Casimir inequalities for a spin-(1, ½, 2, ½) Heisenberg strip with four sites, one triangle, one pentagon and one pendant spin per cell

Each cell n ∈ ℤ has spins aₙ, bₙ, cₙ and dₙ of lengths 1, ½, 2 and ½ (ħ = 1), and

H = Σₙ [aₙ·bₙ − aₙ·aₙ₊₁ − bₙ·cₙ + bₙ·dₙ + dₙ·bₙ₊₁ + dₙ·dₙ₊₁].

Bound the ground-state energy per cell, e, in exact rationals by adding angular momenta.

Bounds and percentage ranges are rounded outwards (lower ends down, upper ends up), but a fraction's decimal after ≈ is rounded to the nearest. The gap and percentages come from the printed bounds.

Averaged over n, let x = ⟨aₙ·bₙ⟩, y = ⟨aₙ·aₙ₊₁⟩, z = ⟨bₙ·cₙ⟩, u = ⟨bₙ·dₙ + dₙ·bₙ₊₁⟩/2 and v = ⟨dₙ·dₙ₊₁⟩, so that e = x − y − z + 2u + v. A block here is two groups of spins, with one coupling inside each and one between them. The pairs in a group of total length A add up to [A(A + 1) − Σs(s + 1)]/2, and groups of lengths A ≥ B have a scalar product in [−B(A + 1), AB]. A block's lowest level, averaged over its images under the lattice's symmetries, is a linear inequality on the means, and a linear program combines these.

Single bonds give x ≥ −1, y ≤ 1, z ≤ 1, u ≥ −3/4 and v ≥ −3/4, so e ≥ −1 − 1 − 1 − 3/2 − 3/4 = −21/4 = −5.25.

Blocks of three spins:
- (d₁ + b₂ + d₂)² ≥ 3/4 (spin ½ or more) puts its three pairs' sum at or above (3/4 − 3×3/4)/2, so 2u + v ≥ −3/4 (the last optimum had −9/4).
Then e = x − y − z + (2u + v) ≥ −1 − 1 − 1 − 3/4 = −15/4 = −3.75. An optimal point is x = −1, y = 1, z = 1, u = −1/4, v = −1/4. Such blocks of four, five or six gain nothing in x, y, z, u and v alone.

Bring in the uncoupled p = ⟨aₙ·dₙ + dₙ·aₙ₊₁⟩/2, which must cancel in the end:
- With d₁ + a₂ + d₂ of length 0, 1 or 2, 4 b₂·(d₁ + a₂ + d₂) + d₁·a₂ + d₁·d₂ + a₂·d₂ is at least 0 − 7/4 = −7/4, −4 − 3/4 = −19/4 or −6 + 5/4 = −19/4, so 4x + 8u + v + 2p ≥ −19/4.
- d₂·(d₁ + d₃) ≥ −½×(1 + 1), so v ≥ −1/2.
- With d₁ + d₂ of length 0 or 1, −a₂·(d₁ + d₂) + d₁·d₂ is at least 0 − 3/4 = −3/4 or −1 + 1/4 = −3/4, so v − 2p ≥ −3/4.
Then e = (1/4)(4x + 8u + v + 2p) − y − z + (1/2)v + (1/4)(v − 2p) ≥ −19/16 − 1 − 1 − 1/4 − 3/16 = −29/8 = −3.625. An optimal point is x = −7/8, y = 1, z = 1, u = −1/8, v = −1/2, p = 1/8.

All two-group blocks of up to six among nine consecutive spins (ordered a₁, b₁, c₁, d₁, a₂, …), with 23 unknowns, give e ≥ −275/76 ≈ −3.6184 from 8 inequalities, a separate certificate that is not printed. The uncoupled p was picked with hindsight, by trying subsets of the means in this program's certificate.

From above, take products of blocks in which two groups at full length are coupled to their least total spin. The projection theorem gives the moments, and a bond between blocks has their product. Periods of 1 and 2 cells were searched.
- Single spins, repeated every cell: point a₁, d₁ up and b₁, c₁ down. Then x = −1/2, y = 1, z = 1, u = −1/4 and v = 1/4, so e ≤ −11/4 = −2.75.
- Pairs, repeated every two cells: couple d₁ with d₂ to a singlet, so that ⟨d₁·d₂⟩ = −3/4; point a₁, a₂ up and b₁, c₁, b₂, c₂ down. Then x = −1/2, y = 1, z = 1, u = 0 and v = (−3/4 + 0)/2 = −3/8, so e ≤ −23/8 = −2.875.
- Up to five spins: nothing lower was found.

Numerically, weighted clusters of 9 spins certify e ≥ −3.310 (0.2 s for the best cluster tried), and a matrix-product state of bond dimension 32 certifies e ≤ −3.187 (1 s). The gap between the rational bounds −275/76 (from all two-group blocks) and −23/8 is 0.743, about 23% of |e| ≈ 3.187. By the numerical bounds, the rational lower bound's own error is 41 to 59% of that gap.

The matrix-product state has x = −0.712, y = 0.952, z = 0.953, u = −0.120, v = −0.330 and p = 0.162 (uncertified). Its excess over −29/8, which includes its own error, is the sum of each inequality's slack times its multiplier:

inequality | slack | multiplier | product
4x + 8u + v + 2p ≥ −19/4 | 0.936 | 1/4 | 0.234
y ≤ 1 | 0.048 | 1 | 0.048
z ≤ 1 | 0.047 | 1 | 0.047
v ≥ −1/2 | 0.170 | 1/2 | 0.085
v − 2p ≥ −3/4 | 0.096 | 1/4 | 0.024

These products, from the rounded means, add up to 0.438.